How small can Bk²⁹⁺ be?

The berkelium ion Bk²⁹⁺ has 68 electrons and a fixed nucleus, with H = Σᵢ(−½∇ᵢ² − 97/rᵢ) + W (continuum, nonrelativistic, atomic units), where W sums 1/rᵢⱼ over 2278 pairs. What do bounds on energies prove about ⟨Σrᵢ⟩, ⟨Σrᵢ²⟩ and ⟨Σ1/rᵢ²⟩ in an exact ground state, of energy E?

Bounds are rounded outwards (lower ones down, upper ones up), as are the two percentages that pin ⟨Σ1/rᵢ²⟩. The gap and percentages come from the printed numbers.

The Hartree–Fock determinant [Xe] 4f¹⁴ ¹S gives E ≤ −28754. So for an observable A and any number t, a lower bound L on H + tA gives, in the ground state, t⟨A⟩ ≥ L − E ≥ L + 28754. Smearing the 68 electrons to Gaussians of width s lowers their repulsion, and their difference from a screening charge (charges q shaped like exp(−r²/a²)) has a positive Coulomb energy. Dropping that square gives Onsager's inequality W ≥ Σᵢu(rᵢ) − D, with u(r) = maxₛ[Σq erf(r/√(a² + s²))/r − 1/(√(2π)s)] and D = ΣΣqq′/√(π(a² + a′²)). That leaves independent electrons, whose lowest levels we add up. At t = 0, (q, a) = (3.2, 0.02), (12.5, 0.07), (29.1, 0.2), (22.9, 0.42) gives D ≤ 8933.44 (the unrounded sum of self-energies near 204, 890, 1689, 498 and cross terms near 620, 523, 197, 1937, 759, 1616). At a few radii, with one term for each Gaussian and the smeared electron's self-energy last, adding the terms as rounded:

r | best s | u(r) | screened charge 97 − ru
0.01 | 0.011 | 149 + 198 + 164 + 61 − 36 = 536 | 91.6
0.02 | 0.013 | 122 + 193 + 163 + 61 − 31 = 508 | 86.8
0.05 | 0.023 | 62.7 + 165.7 + 159.8 + 61.1 − 17.3 = 432.0 | 75.4
0.1 | 0.035 | 32.0 + 116.2 + 149.5 + 60.2 − 11.4 = 346.5 | 62.4
0.2 | 0.060 | 16.0 + 62.4 + 120.0 + 56.7 − 6.6 = 248.5 | 47.3
0.5 | 0.15 | 6.40 + 25.00 + 57.93 + 40.63 − 2.66 = 127.30 | 33.4
1 | 0.37 | 3.20 + 12.50 + 29.08 + 22.64 − 1.08 = 66.34 | 30.7

Lower bounds on the filled levels of −½∇² − 97/r + u are 1s² −4184.50, 2s² −764.99, 2p⁶ −744.50, 3s² −220.88, 3p⁶ −210.33, 3d¹⁰ −190.12, 4s² −79.88, 4p⁶ −74.79, 4d¹⁰ −65.14, 4f¹⁴ −51.70, 5s² −38.03, 5p⁶ −35.77, so E ≥ −20245.30 − 8933.44 ≥ −29179. That gap, 425 or 1.5% of the upper bound's size, gets divided by t, so t can't be small, while a large t distorts the atom.

The virial theorem puts the kinetic energy at T ≤ 29179. Hardy's inequality gives ⟨Σ1/rᵢ²⟩ ≤ 8T ≤ 233432. Filling oscillator shells, 2 × 1.5 + 6 × 2.5 + 12 × 3.5 + 20 × 4.5 + 28 × 5.5 = 304, gives ⟨Σrᵢ²⟩ ≥ 304²/2T ≥ 1.58. Filling hydrogenic ones gives ⟨Σ1/rᵢ⟩ ≤ 2√((2/2 + 8/8 + 18/18 + 32/32 + 8/50)T) ≤ 697, so ⟨Σrᵢ⟩ ≥ 68²/697 ≥ 6.6. Adding tA to the one-electron potential, and refitting the screening, gives, around the best t:

A | t | L | ⟨A⟩
Σ1/rᵢ² | −0.015 | −29986 | ≤ 82134
Σ1/rᵢ² | −0.03 | −30917 | ≤ 72100
Σ1/rᵢ² | −0.07 | −34425 | ≤ 81015
Σ1/rᵢ² | 0.02 | −28249 | ≥ 25250
Σ1/rᵢ² | 0.05 | −27080 | ≥ 33480
Σ1/rᵢ² | 0.1 | −25535 | ≥ 32190
Σrᵢ | 150 | −26705 | ≥ 13.6
Σrᵢ | 300 | −24493 | ≥ 14.2
Σrᵢ | 700 | −19392 | ≥ 13.3
Σrᵢ² | 150 | −28271 | ≥ 3.22
Σrᵢ² | 300 | −27541 | ≥ 4.04
Σrᵢ² | 700 | −26058 | ≥ 3.85

With the term 300r², (q, a) = (2, 0.016), (6.8, 0.046), (18.4, 0.12), (40.6, 0.27) gives D ≤ 10147.63 and, per electron, the lower bounds 1s² −4149.05, 2s² −733.65, 2p⁶ −712.57, 3s² −189.98, 3p⁶ −179.55, 3d¹⁰ −159.78, 4s² −35.36, 4p⁶ −30.76, 4d¹⁰ −22.59, 4f¹⁴ −12.86, 5s² 44.10, 5p⁶ 46.05, so H + tA ≥ −17392.60 − 10147.63 ≥ −27541. Hence ⟨Σrᵢ²⟩ ≥ (−27541 + 28754)/300 ≥ 4.04.

With the term 300r, (q, a) = (2.3, 0.017), (8.6, 0.053), (22.7, 0.14), (34.3, 0.27) gives D ≤ 10605.27 and, per electron, the lower bounds 1s² −4131.31, 2s² −703.14, 2p⁶ −684.41, 3s² −143.11, 3p⁶ −134.13, 3d¹⁰ −117.50, 4s² 26.93, 4p⁶ 30.84, 4d¹⁰ 37.59, 4f¹⁴ 45.10, 5s² 112.35, 5p⁶ 113.94, so H + tA ≥ −13886.82 − 10605.27 ≥ −24493. Hence ⟨Σrᵢ⟩ ≥ (−24493 + 28754)/300 ≥ 14.2.

The term −0.03/r² lowers the effective l of s states to √(¼ − 0.06) − ½ = −0.064. Then (q, a) = (2.4, 0.016), (9.1, 0.054), (22.2, 0.15), (33.5, 0.35) gives D ≤ 9045.37 and, per electron, the lower bounds 1s² −4833.70, 2s² −832.74, 2p⁶ −761.41, 3s² −236.20, 3p⁶ −213.82, 3d¹⁰ −191.45, 4s² −84.23, 4p⁶ −75.78, 4d¹⁰ −65.50, 4f¹⁴ −51.78, 5s² −39.65, 5p⁶ −36.30, so H + tA ≥ −21871.32 − 9045.37 ≥ −30917. Hence ⟨Σ1/rᵢ²⟩ ≤ (−30917 + 28754)/(−0.03) ≤ 72100.

For comparison, per electron in the determinant's (not canonical) orbitals:

subshell | ⟨1/r²⟩ | ⟨r⟩ | ⟨r²⟩
1s | 18637 | 0.0156 | 0.000324
2s | 2124 | 0.0650 | 0.00495
2p | 710 | 0.0548 | 0.00363
3s | 505 | 0.161 | 0.0295
3p | 169 | 0.152 | 0.0268
3d | 99.3 | 0.132 | 0.0202
4s | 143 | 0.337 | 0.128
4p | 47.7 | 0.336 | 0.127
4d | 27.0 | 0.329 | 0.124
4f | 17.1 | 0.309 | 0.110
5s | 45.7 | 0.640 | 0.455
5p | 15.3 | 0.653 | 0.475
sum over all 68 | 50064 | 18.5 | 8.01

So ⟨Σ1/rᵢ²⟩, of which 1s supplies 74%, is pinned between 66% and 145% of the determinant's value. The bound on ⟨Σrᵢ⟩ reaches 77% (from T alone, 36%), and that on ⟨Σrᵢ²⟩, of which 5p supplies 36%, reaches 50% (from T alone, 20%). Neither gets an upper bound, since for t < 0 the energy is unbounded below.